Density-matrix bounds for H₂CNCCH as C1–N–C2 bends, (6e, 6o)

The model geometry is planar Cs, with these bond lengths in Å: C1–N 1.26; C2–N 1.30; C2–C3 1.21; C1–H1 1.08; C1–H2 1.09; C3–H3 1.05. Angles: N–C2–C3 180°, C2–C3–H3 180°, C2–N–C1 130°, H1–C1–N 118°, H2–C1–N 125°. Dihedral: C2–N–C1–H1 180°. From there the angle C1–N–C2 is set to θ = 90°, 105°, 120°, 135°, 150°, 165° and 180°, the two arms turning rigidly in the molecular plane. At each point H is the Coulomb Hamiltonian of 6 electrons in the 6 natural orbitals of a ¹A′ CASSCF/cc-pVDZ solution, with 11 inner orbitals (11 a′) kept full. This finite model is defined by its integrals in double precision, and its lower bounds say nothing about the continuum.

Orbitals at 135° (Cs labels; main atomic weights):
1 (a″): π(C2–N, C2–C3); C2 2p 45%, C3 2p 28%
2 (a′): in-plane π(C2–C3); C3 2p 55%, C2 2p 41%
3 (a″): π(C1–N); C1 2p 39%, N 2p 34%
4 (a″): π*(C1–N); C1 2p 48%, N 2p 25%
5 (a′): in-plane π*(C2–C3); C2 2p 50%, C3 2p 43%
6 (a″): π*(C2–N, C2–C3); C2 2p 43%, C3 2p 31%

E(θ) is H's lowest singlet eigenvalue, in millihartree (mEh) from −169.695 hartree. The correlation energy will mean its depth below the restricted Hartree–Fock solution of H that is reached from Φ, the closed-shell determinant of these orbitals with most weight in that state. How do the lower bounds hold up along this path, and do MP2 or coupled cluster fall below them?

Energy bounds are rounded outwards (lower ones down, upper ones up), and MP2, CCSD and CCSD(T) energies towards E. The bounds' gaps, and the percentages that follow, come from the printed numbers.

⟨H⟩ is linear in the one- and two-electron density matrices (the moments), so its minimum under conditions that every state obeys is a lower bound, here certified in interval arithmetic. The minimizing moments are called the optimum. With annihilators a, occupations n = a†a and their total N, ⟨B†B⟩ ≥ 0 for any linear combination B of monomials aa (D), a†a† (Q) or a†a (G). For aaa (T1) or a†aa (T2), the three-electron terms cancel in ⟨B†B + BB†⟩ ≥ 0. The moments are spin-invariant, and obey the sum rules ⟨X(N − 6)⟩ = ⟨XS_z⟩ = 0 for X = 1 or a†a.

Full CI gives the trial state Ψ (¹A′), which is numerically exact, so the gaps below are the lower bounds' own slack.
θ | natural occupations | weight of Φ | correlation energy | E ≤
90° | 1.95 1.94 1.91 0.09 0.06 0.05 | 0.90 | 98.3 | −45.982
105° | 1.95 1.94 1.91 0.09 0.06 0.05 | 0.90 | 99.3 | −93.839
120° | 1.95 1.94 1.90 0.10 0.06 0.05 | 0.90 | 99.8 | −106.141
135° | 1.95 1.94 1.90 0.10 0.06 0.05 | 0.90 | 99.7 | −100.348
150° | 1.95 1.95 1.90 0.10 0.05 0.05 | 0.90 | 99.0 | −86.981
165° | 1.95 1.95 1.90 0.10 0.05 0.05 | 0.90 | 97.9 | −74.327
180° | 1.95 1.95 1.90 0.10 0.05 0.05 | 0.90 | 97.3 | −68.722

Lower bounds, with each gap as a share of the correlation energy:
θ | DQ | DQG | DQG+T1 | DQG+T1+T2
90° | −280 (238%) | −50.78 (4.9%) | −47.902 (2.0%) | −46.590 (0.62%)
105° | −352 (260%) | −98.95 (5.1%) | −95.796 (2.0%) | −94.463 (0.63%)
120° | −381 (275%) | −111.45 (5.3%) | −108.120 (2.0%) | −106.769 (0.63%)
135° | −388 (289%) | −105.79 (5.5%) | −102.334 (2.0%) | −100.968 (0.62%)
150° | −380 (296%) | −92.52 (5.6%) | −88.961 (2.0%) | −87.584 (0.61%)
165° | −368 (300%) | −79.92 (5.7%) | −76.295 (2.0%) | −74.910 (0.60%)
180° | −362 (301%) | −74.33 (5.8%) | −70.685 (2.0%) | −69.295 (0.59%)
mean seconds | 0.02 | 0.04 | 0.09 | 0.4

Next is the DQG optimum, uncertified. An eigenvalue is the least value of a condition's mean square over B with coefficients of norm 1 (– if above −10⁻⁵).
θ | DQG gap | largest difference from Ψ's occupations | T1 eigenvalue | T2 eigenvalue | gap closed by T1
90° | 4.798 | 0.0084 | −0.0080 | −0.012 | 60%
105° | 5.111 | 0.0071 | −0.0072 | −0.012 | 62%
120° | 5.309 | 0.0073 | −0.0073 | −0.012 | 63%
135° | 5.442 | 0.0076 | −0.0076 | −0.012 | 64%
150° | 5.539 | 0.0077 | −0.0079 | −0.012 | 64%
165° | 5.593 | 0.0077 | −0.0081 | −0.012 | 65%
180° | 5.608 | 0.0077 | −0.0081 | −0.012 | 65%

At 90°, Ψ has the leading weights |222000⟩ 0.904, |220200⟩ 0.029, |202020⟩ 0.015 (digits are occupations of that point's natural orbitals, in order). The DQG optimum violates T1, for example on orbitals 1 [π(C2–N, C2–C3)], 3 [π(C1–N)] and 6 [π*(C2–N, C2–C3)]. For B = a₆↑a₃↑a₁↑ (braces are anticommutators), {B†, B} = n₁↑n₃↑n₆↑ + (1−n₁↑)(1−n₃↑)(1−n₆↑) = 1 − n₁↑ − n₃↑ − n₆↑ + n₁↑n₃↑ + n₁↑n₆↑ + n₃↑n₆↑ has the mean 0.001 in Ψ, but −0.002 in that optimum. Alone, this inequality, the better of two tried, gives E ≥ −50.74, closing 0.8% of the gap.

At 135°, Ψ has the leading weights |222000⟩ 0.901, |220200⟩ 0.030, |121101⟩ 0.015. The DQG optimum violates T2, for example on orbitals 1 [π(C2–N, C2–C3)], 3 [π(C1–N)], 4 [π*(C1–N)] and 6 [π*(C2–N, C2–C3)]. Take B₁ = a†₁↓a₆↑a₃↑, B₂ = a†₁↓a₄↑a₃↑ and B₃ = a†₁↓a₄↑a₁↑.
rounded mean of | Ψ | DQG
{B₁†, B₁} = (1−n₁↓)n₃↑n₆↑ + n₁↓(1−n₃↑)(1−n₆↑) = n₁↓ − n₁↓n₃↑ − n₁↓n₆↑ + n₃↑n₆↑ | 0.0389 | 0.0426
{B₂†, B₂} = (1−n₁↓)n₃↑n₄↑ + n₁↓(1−n₃↑)(1−n₄↑) | 0.0095 | 0.0086
{B₃†, B₃} = n₁↑(1−n₁↓)n₄↑ + (1−n₁↑)n₁↓(1−n₄↑) | 0.0098 | 0.0018
{B₁†, B₂} = [(1−n₁↓)n₃↑ − n₁↓(1−n₃↑)]a†₆↑a₄↑ = −(n₁↓ − n₃↑)a†₆↑a₄↑ | −0.0086 | −0.0056
{B₁†, B₃} = [(1−n₁↓) + n₁↓]a†₃↑a†₆↑a₄↑a₁↑ = a†₃↑a†₆↑a₄↑a₁↑ | −0.0122 | −0.0113
{B₂†, B₃} = [(1−n₁↓)n₄↑ − n₁↓(1−n₄↑)]a†₃↑a₁↑ = −(n₁↓ − n₄↑)a†₃↑a₁↑ | −0.0030 | −0.0043
For B = B₁ + B₂ + 2B₃, the last column gives ⟨B†B + BB†⟩ = 0.0426 + 0.0086 + 4×0.0018 − 2×0.0056 − 4×0.0113 − 4×0.0043 = −0.0152, against 0.0096 in Ψ. Alone, this 3×3 block gives E ≥ −105.63, closing 2.9% of the gap.

That optimum also violates T1, for example on orbitals 1 [π(C2–N, C2–C3)], 4 [π*(C1–N)] and 6 [π*(C2–N, C2–C3)]. Take B₁ = a₄↓a₄↑a₁↑, B₂ = a₆↑a₄↑a₁↓ and B₃ = a₆↓a₆↑a₁↑.
rounded mean of | Ψ | DQG
{B₁†, B₁} = n₁↑n₄↑n₄↓ + (1−n₁↑)(1−n₄↑)(1−n₄↓) = 1 − n₁↑ − n₄↑ − n₄↓ + n₁↑n₄↑ + n₁↑n₄↓ + n₄↑n₄↓ | 0.0412 | 0.0409
{B₂†, B₂} = n₁↓n₄↑n₆↑ + (1−n₁↓)(1−n₄↑)(1−n₆↑) | 0.0081 | 0.0074
{B₃†, B₃} = n₁↑n₆↑n₆↓ + (1−n₁↑)(1−n₆↑)(1−n₆↓) | 0.0096 | 0.0054
{B₁†, B₂} = [n₄↑ + (1−n₄↑)]a†₁↑a†₄↓a₆↑a₁↓ = a†₁↑a†₄↓a₆↑a₁↓ | 0.0041 | 0.0046
{B₁†, B₃} = [n₁↑ + (1−n₁↑)]a†₄↑a†₄↓a₆↓a₆↑ = a†₄↑a†₄↓a₆↓a₆↑ | 0.0111 | 0.0155
{B₂†, B₃} = −[n₆↑ + (1−n₆↑)]a†₁↓a†₄↑a₆↓a₁↑ = −a†₁↓a†₄↑a₆↓a₁↑ | −0.0041 | −0.0046
For B = B₁ − B₂ − 2B₃, the last column gives ⟨B†B + BB†⟩ = 0.0409 + 0.0074 + 4×0.0054 − 2×0.0046 − 4×0.0155 − 4×0.0046 = −0.0197, against 0.0187 in Ψ. Alone, this 3×3 block gives E ≥ −105.67, closing 2.2% of the gap.

At 180°, where the DQG gap is largest in mEh, Ψ has the leading weights |222000⟩ 0.902, |220200⟩ 0.031, |211101⟩ 0.015. The DQG optimum violates T1, for example on orbitals 1 [in-plane π(C2–C3)], 2 [π(C2–N, C2–C3)] and 5 [in-plane π*(C2–C3)]. Take B₁ = a₅↓a₂↑a₁↑ and B₂ = a₅↑a₂↓a₁↑.
rounded mean of | Ψ | DQG
{B₁†, B₁} = n₁↑n₂↑n₅↓ + (1−n₁↑)(1−n₂↑)(1−n₅↓) = 1 − n₁↑ − n₂↑ − n₅↓ + n₁↑n₂↑ + n₁↑n₅↓ + n₂↑n₅↓ | 0.0076 | 0.0066
{B₂†, B₂} = n₁↑n₂↓n₅↑ + (1−n₁↑)(1−n₂↓)(1−n₅↑) | 0.0011 | −0.0003
{B₁†, B₂} = [n₁↑ + (1−n₁↑)]a†₂↑a†₅↓a₅↑a₂↓ = a†₂↑a†₅↓a₅↑a₂↓ | 0.0018 | 0.0048
The last column's −0.0003 for B₂ is already impossible, and the cross term makes it worse. For B = B₁ − 2B₂, ⟨B†B + BB†⟩ = 0.0066 − 4×0.0003 − 4×0.0048 = −0.0138, against 0.0048 in Ψ. Alone, this 2×2 block gives E ≥ −74.29, closing 0.7% of the gap.

That optimum also violates T2, for example on orbitals 1 [in-plane π(C2–C3)], 2 [π(C2–N, C2–C3)] and 5 [in-plane π*(C2–C3)]. Take B₁ = a†₂↓a₅↓a₁↑ and B₂ = a†₂↑a₅↑a₁↑.
rounded mean of | Ψ | DQG
{B₁†, B₁} = n₁↑(1−n₂↓)n₅↓ + (1−n₁↑)n₂↓(1−n₅↓) = n₂↓ − n₁↑n₂↓ + n₁↑n₅↓ − n₂↓n₅↓ | 0.0081 | 0.0073
{B₂†, B₂} = n₁↑(1−n₂↑)n₅↑ + (1−n₁↑)n₂↑(1−n₅↑) | 0.0015 | 0.0004
{B₁†, B₂} = −[n₁↑ + (1−n₁↑)]a†₂↑a†₅↓a₅↑a₂↓ = −a†₂↑a†₅↓a₅↑a₂↓ | −0.0018 | −0.0048
In the last column the cross term's size exceeds the Cauchy–Schwarz limit √(0.0073×0.0004) = 0.0017. For B = B₁ + 2B₂, ⟨B†B + BB†⟩ = 0.0073 + 4×0.0004 − 4×0.0048 = −0.0103, against 0.0069 in Ψ. Alone, this 2×2 block gives E ≥ −74.30, closing 0.5% of the gap.

MP2, CCSD (iterated from the CISD amplitudes) and CCSD(T) are floating-point values for the same H, on the restricted Hartree–Fock solution that Φ relaxes to.
θ | HOMO–LUMO gap (hartree) | MP2 | CCSD | CCSD(T)
90° | 0.52 | −19.6 | −44.99 | −45.33
105° | 0.52 | −67.4 | −92.87 | −93.16
120° | 0.52 | −79.6 | −105.16 | −105.46
135° | 0.51 | −73.7 | −99.35 | −99.68
150° | 0.51 | −60.3 | −85.96 | −86.33
165° | 0.51 | −47.7 | −73.29 | −73.69
180° | 0.51 | −42.1 | −67.67 | −68.10
All the values shown lie above the upper bounds, and so above E.

One point's lower bound and another's upper bound enclose E(180°) − E(120°), which the trial energies put at 37.419.
conditions | at least | at most | width over that
DQG | −74.33 − (−106.141) = 31.811 | −68.722 − (−111.45) = 42.728 | 29%
DQG+T1 | −70.685 − (−106.141) = 35.456 | −68.722 − (−108.120) = 39.398 | 11%
DQG+T1+T2 | −69.295 − (−106.141) = 36.846 | −68.722 − (−106.769) = 38.047 | 3.2%
DQG proves that 120° is the lowest of these points in this orbital space, whereas DQ cannot rule out 90°, 105°, 135°, 150°, 165° or 180°.